Counting the bound states of a sum of exponentials

(a) A particle in three dimensions has H = −∇² + V with V = −4e^(−r) + e^(−3r) (ħ²/2m = 1). How many levels E₀ < E₁ < … lie below the continuum among s states? Also enclose the highest of them.
(b) As in (a), with V = −4e^(−r) + 10e^(−3r).

Bounds are rounded outwards (lower ones down, upper ones up). Gaps and percentages come from the rounded numbers as printed.

(a) All levels below are those among s states. On u = rψ, with u(0) = 0, H acts as −u″ + Vu. Put z = 1 − e^(−r) ∈ (0, 1), so that z′ = 1 − z and V = −3 + z + 3z² − z³. The continuum starts at 0, which is also the min–max value of any level that doesn't exist.

The Hulthén potential V₀ = −4/z has levels eₙ = −(4 + (n + 1)²)²/(2n + 2)² while (n + 1)² < 4, and a continuum from −4. Since
  z(V − V₀ − 4) = 4 − 7z + z² + 3z³ − z⁴ = (1 − z)²[z(1 − z) + 4] ≥ 0
min–max gives E₁ ≥ −4 + 4 = 0. So there is at most one level among s states.

Take u = (1 + 3z/2)φ with φ = z e^(−r/2), so that u′/φ = 1/z + 3/2 − 15z/4. Averaging over the normalized φ², ⟨zⁿ⁺¹⟩/⟨zⁿ⟩ = (n + 3)/(n + 4), so ⟨1/z²⟩ = 3, ⟨1/z⟩ = 3/2, ⟨z⟩ = 3/4, ⟨z²⟩ = 3/5, ⟨z³⟩ = 1/2, ⟨z⁴⟩ = 3/7 and ⟨z⁵⟩ = 3/8. Then
  norm = ⟨1 + 3z + 9z²/4⟩ = 1 + 9/4 + 27/20 = 23/5
  kinetic = ⟨1/z² + 3/z − 21/4 − 45z/4 + 225z²/16⟩ = 3 + 9/2 − 21/4 − 135/16 + 135/16 = 9/4
  potential = ⟨−3 − 8z − 3z²/4 + 41z³/4 + 15z⁴/4 − 9z⁵/4⟩ = −3 − 6 − 9/20 + 41/8 + 45/28 − 27/32 = −3989/1120
and E₀ ≤ (9/4 − 3989/1120)/(23/5) = −1469/5152 < −0.2851. That is below 0, so the count among s states is exactly one.

For real W(r), integrating ‖u′ + Wu‖² by parts gives H = A†A + U, with A = d/dr + W and U = V + W′ − W² (it is enough to treat u that vanish near r = 0). As A†A ≥ 0, E₀ ≥ inf U, and a number lies under U if the difference can be written with no negative term. With W = a/z + bz, U = −(a² + a)/z² + a/z − 2ab + b − 3 + (1 − b)z + (3 − b²)z² − z³, and inf U is largest near a = −0.748 and b = 1.36. For W = 4z/3 − 11/(15z),
  W′ = 11/(15z²) − 11/(15z) + 4/3 − 4z/3 and W² = 121/(225z²) − 88/45 + 16z²/9
  U = 44/(225z²) − 11/(15z) + 13/45 − z/3 + 11z²/9 − z³
  z²(U + 19/48) = 44/225 − 11z/15 + 493z²/720 − z³/3 + 11z⁴/9 − z⁵ = (z − 1/2)²[(1 − z)(23/36 + 7z/9 + z²) + 31/240] + 17/4800 ≥ 0
so E₀ ≥ −19/48 > −0.3959.

So −0.3959 ≤ E₀ ≤ −0.2851, a gap of 39% of its binding energy. Numerically (uncertified) E₀ ≈ −0.28612. On the same scale the lower bound misses it by 38%, and the upper by 0.36%.

(b) Put z = 1 − e^(−r) ∈ (0, 1), so that z′ = 1 − z and V = 6 − 26z + 30z² − 10z³.

The Hulthén potential V₀ = −4/z has levels eₙ = −(4 + (n + 1)²)²/(2n + 2)² while (n + 1)² < 4, and a continuum from −4. Since
  z(V − V₀ − 4) = 4 + 2z − 26z² + 30z³ − 10z⁴ = (1 − z)²[10z(1 − z) + 4] ≥ 0
min–max gives E₁ ≥ −4 + 4 = 0. So there is at most one level among s states.

Take u = (1 + 7z/2)φ with φ = z e^(−r/4), so that u′/φ = 1/z + 23/4 − 63z/8. Averaging over the normalized φ², ⟨zⁿ⁺¹⟩/⟨zⁿ⟩ = 2(n + 3)/(2n + 7), so ⟨1/z²⟩ = 15/8, ⟨1/z⟩ = 5/4, ⟨z⟩ = 6/7, ⟨z²⟩ = 16/21, ⟨z³⟩ = 160/231, ⟨z⁴⟩ = 640/1001 and ⟨z⁵⟩ = 256/429. Then
  norm = ⟨1 + 7z + 49z²/4⟩ = 1 + 6 + 28/3 = 49/3
  kinetic = ⟨1/z² + 23/(2z) + 277/16 − 1449z/16 + 3969z²/64⟩ = 15/8 + 115/8 + 277/16 − 621/8 + 189/4 = 51/16
  potential = ⟨6 + 16z − 157z²/2 − 237z³/2 + 595z⁴/2 − 245z⁵/2⟩ = 6 + 96/7 − 1256/21 − 6320/77 + 27200/143 − 31360/429 = −15206/3003
and E₀ ≤ (51/16 − 15206/3003)/(49/3) < −0.1148. That is below 0, so the count among s states is exactly one.

With W = a/z + b + kz, U = −(a² + a)/z² + (a − 2ab)/z − 2ak − b² + k + 6 − (2bk + k + 26)z + (30 − k²)z² − 10z³, and inf U is largest near a = −0.909, b = −0.405 and k = 1.69. For W = −9/(10z) − 21/50 + 17z/10,
  W′ = 9/(10z²) − 9/(10z) + 17/10 − 17z/10 and W² = 81/(100z²) + 189/(250z) − 7209/2500 − 357z/250 + 289z²/100
  U = 9/(100z²) − 207/(125z) + 26459/2500 − 3284z/125 + 2711z²/100 − 10z³
  z²(U + 361/2500) = 9/100 − 207z/125 + 1341z²/125 − 3284z³/125 + 2711z⁴/100 − 10z⁵ = (1 − z)[(z − 1/8)²[10(z − 1461/2000)² + 6779/400000] + 1627/256000 + 19z/32000] ≥ 0
so E₀ ≥ −361/2500 = −0.1444.

So −0.1444 ≤ E₀ ≤ −0.1148, a gap of 25% of its binding energy. Numerically (uncertified) E₀ ≈ −0.12075. On the same scale the lower bound misses it by 20%, and the upper by 4.9%.